Second-order perturbation theory made rigorous: a lower bound on the ⁴P energy of Cl¹⁴⁺

In Cl¹⁴⁺, N = 3 electrons move around a fixed nucleus of charge Z = 17. In atomic units their nonrelativistic Hamiltonian is H = Σ h_i + Σ 1/r_ij, with h = −½∇² − Z/r and the second sum over the 3 pairs. We bound E, the lowest energy with total spin S = 3/2, orbital angular momentum L = 1 and even parity, in the continuum and not just in a basis set. H conserves those and the z components of S and L, so we fix them all. States and levels of H always mean those of this sector. Working is shown rounded, but the final bounds have been verified in interval arithmetic from the exact integrals. Bounds on E are rounded outwards, and the windows between them come from the printed numbers. Some other working uses unrounded values, so its last digits may not match, and a number printed as zero may only be small.

Shells and pairs
The levels of h are −Z²/2n², which is −144.5 for the K shell (1s) and −36.125 for the L shell (2s and 2p). Call everything orthogonal to them external, or X. There h ≥ −Z²/18 = −16.06. All the spins are parallel, so the K shell holds at most one electron. The lowest occupation of the shells is KL², with a one-electron energy of −(3/4)Z² = −216.75. Its only ⁴P term comes from the configuration 1s 2p². Call it Φ. Here are the hydrogenic pair states ψ, with the mean number of pairs that Φ has in each. The last column is the squared norm of the part of ψ/r₁₂ in which both electrons are external.
pair | number | ⟨r₁₂⟩ | ⟨1/r₁₂⟩ | both external
1s2s ³S | 0 | 0.3683 | 3.195 | –
1s2p ³P° | 2 | 0.3166 | 3.837 | 1.27
2p² ³P | 1 | 0.4246 | 2.789 | 1.04

The upper bound
Summed over the pairs, the repulsion is 2·3.837 + 2.789 = 10.46, so the hydrogenic state has the energy −206.29. With Z − q in place of Z in its orbitals, it has −(3/4)(Z² − q²) + 0.6155(Z − q). That is least at q = 0.410, and gives E ≤ −206.41. Hydrogenic orbitals with the separate charges 16.9 for 1s and 15.9 for 2p give E ≤ −206.56.

Floors under the other states
Bazley's inequality says that 1/r₁₂ ≥ Π(Π r₁₂ Π)⁻¹Π for any projector Π on pair states. For each pair we may choose Π according to where the other electrons are, since that commutes with everything that acts on the pair. Take Π to project on the KL or LL pair states, whichever makes the number of K electrons 1, and Π = 0 if neither does. The resulting Hamiltonian conserves the occupation of the shells. With one K electron, each pair within the K and L shells keeps a repulsion of 1/⟨r₁₂⟩. All other pairs keep nothing.

Each other occupation that occurs in the sector has a floor under its energy.
occupation | one-electron energy ≥ | lowest term | repulsion kept | floor
KLX | −196.68 | 1s 2s ³S | 2.71 | −193.97
KX² | −176.61 | – | 0 | −176.61
L³ | −108.38 | – | 0 | −108.38
L²X | −88.31 | – | 0 | −88.31
LX² | −68.24 | – | 0 | −68.24
The only remaining occupation that symmetry doesn't rule out is X³, with a floor of −48.17.
Φ itself keeps a repulsion of 8.67, for an energy of −208.08. So far, then, E ≥ −208.08.

Treating Φ exactly
We needn't give up any repulsion in Φ. Let μ = ⟨Φ|H|Φ⟩ = −206.29, and let R = (H − μ)Φ be the residual. Divide the states orthogonal to Φ into parts, such that H is at least the operator that equals μ + g_c on part c, and let w_c be the squared norm of R in that part. For a state aΦ + Σ χ_c, completing the square in each χ_c gives
⟨H − μ + x⟩ ≥ x|a|² + Σ [2 Re(a⟨χ_c|R⟩) + (x + g_c)|χ_c|²] ≥ [x − Σ w_c/(x + g_c)]|a|².
So E ≥ μ − x whenever every x + g_c is positive and x ≥ Σ w_c/(x + g_c). This is the Feshbach–Schur, or Löwdin, bound. Each gap g_c is a floor less μ.

Since Φ is an eigenstate of Σ h_i, R is just the part of (Σ 1/r_ij)Φ that is orthogonal to Φ. Its weight in KLX can be estimated from the spherical mean Y(r) of the potential that an outer electron feels from the others. The external part of Y times its orbital has a squared norm of ⟨Y²⟩ less the part within K and L, which is 59.02 − 52.06 = 6.96 for 2p. That adds up to 13.9 over the outer electrons, and with exchange and the other moves it is 8.92. Its whole squared norm is the variance σ² = 14.0, and the lowest gap is g = 12.32. Temple's inequality would give x = σ²/g = 1.13. Our inequality with a single part needs x(x + 12.32) = 14.0, or x = 1.04. But not all of R lies at the lowest floor. With one part for each occupation, x = 0.75:
part | weight w | gap g | w/(x + g)
KLX | 8.92 | 12.32 | 0.68
KX² | 1.04 | 29.68 | 0.03
L³ | 0.532 | 97.91 | 0.01
L²X | 0.935 | 118.0 | 0.01
LX² | 2.53 | 138.1 | 0.02

Step 1
We can divide a part further by the hydrogenic shell n of its external electrons, counting the continuum as n = ∞. Beyond shell n, each has h ≥ −Z²/2(n + 1)². At each step we try separating the next shell wherever we can, as far as n = 4 for one external electron and n = 3 for two.

The Hamiltonian H′ behind the floors discards D = H − H′ ≥ 0, whose mean in Φ is Δ = 10.46 − 8.67 = 1.79. With P = |Φ⟩⟨Φ|, our bound amounts to dropping (1 − P)D(1 − P). If we drop (1 − τP)D(1 − τP) instead, R is multiplied by τ, and Φ loses (1 − τ)²Δ. Writing s = Σ w_c/(x + g_c), the condition becomes x ≥ (1 − τ)²Δ + τ²s, which at the best τ is x ≥ sΔ/(s + Δ).

try | x falls by
separate n = 3 in KLX | 0.15
separate n = 3 in KX² | 0.01
separate n = 3 in L²X | 0.00
separate n = 3 in LX² | 0.00
use the discarded repulsion | 0.21
So we use the discarded repulsion. Then x = 0.53, with s = 0.76.

Step 2
try | x falls by
separate n = 3 in KLX | 0.08
separate n = 3 in KX² | 0.00
separate n = 3 in L²X | 0.00
separate n = 3 in LX² | 0.00
So we separate n = 3 in KLX. Then x = 0.45, with:
part | weight w | gap g | w/(x + g)
KLX with n = 3 for X | 3.14 | 12.32 | 0.25
KLX with n ≥ 4 for X | 5.78 | 19.34 | 0.29

Step 3
The floors don't need any repulsion in Φ. So where Π would put a pair's electron back in the L shell to make KL², we can instead project on pairs with that electron in shell n = 3. The largest eigenvalue of r₁₂ is under 13.62/Z with a K partner and 16.81/Z with an L partner, so that shell's floor in KLX rises by 17(1/13.62 + 1/16.81) = 2.26. But Φ then keeps no repulsion, so Δ grows to 10.46.

try | x falls by
separate n = 4 in KLX | 0.02
separate n = 3 in KX² | 0.00
separate n = 3 in L²X | 0.00
separate n = 3 in LX² | 0.00
let the n = 3 electron of KLX feel the repulsion | −0.08
We keep a try only if it lowers x by at least 0.02, before rounding. Here none does, so we stop.

The proof
Take x = 0.46. The lowest gap of any state is 12.32, so every x + g_c is positive, and Σ w_c/(x + g_c) = 3.1400/12.781 + 5.7787/19.805 + 1.0425/30.135 + 0.53208/98.371 + 0.93468/118.44 + 2.5328/138.51 = 0.604. With Δ = 1.791, that makes sΔ/(s + Δ) = 0.451 ≤ x. So E ≥ μ − 0.46, with μ ≥ −206.29.

Result
−206.75 ≤ E ≤ −206.56. The window of 0.19 is 1.8% of the hydrogenic state's repulsion, where Bazley's inequality alone left 1.52. For comparison, we try the hydrogenic states of two other terms, each at its best q. Only 1s 2s 2p ⁴P° comes out below our window. It has a repulsion of 0.5465Z, so with q = 0.364 its energy is at most −207.55. That proves that the lowest ⁴P state lies at least 0.80 above the lowest ⁴P° state.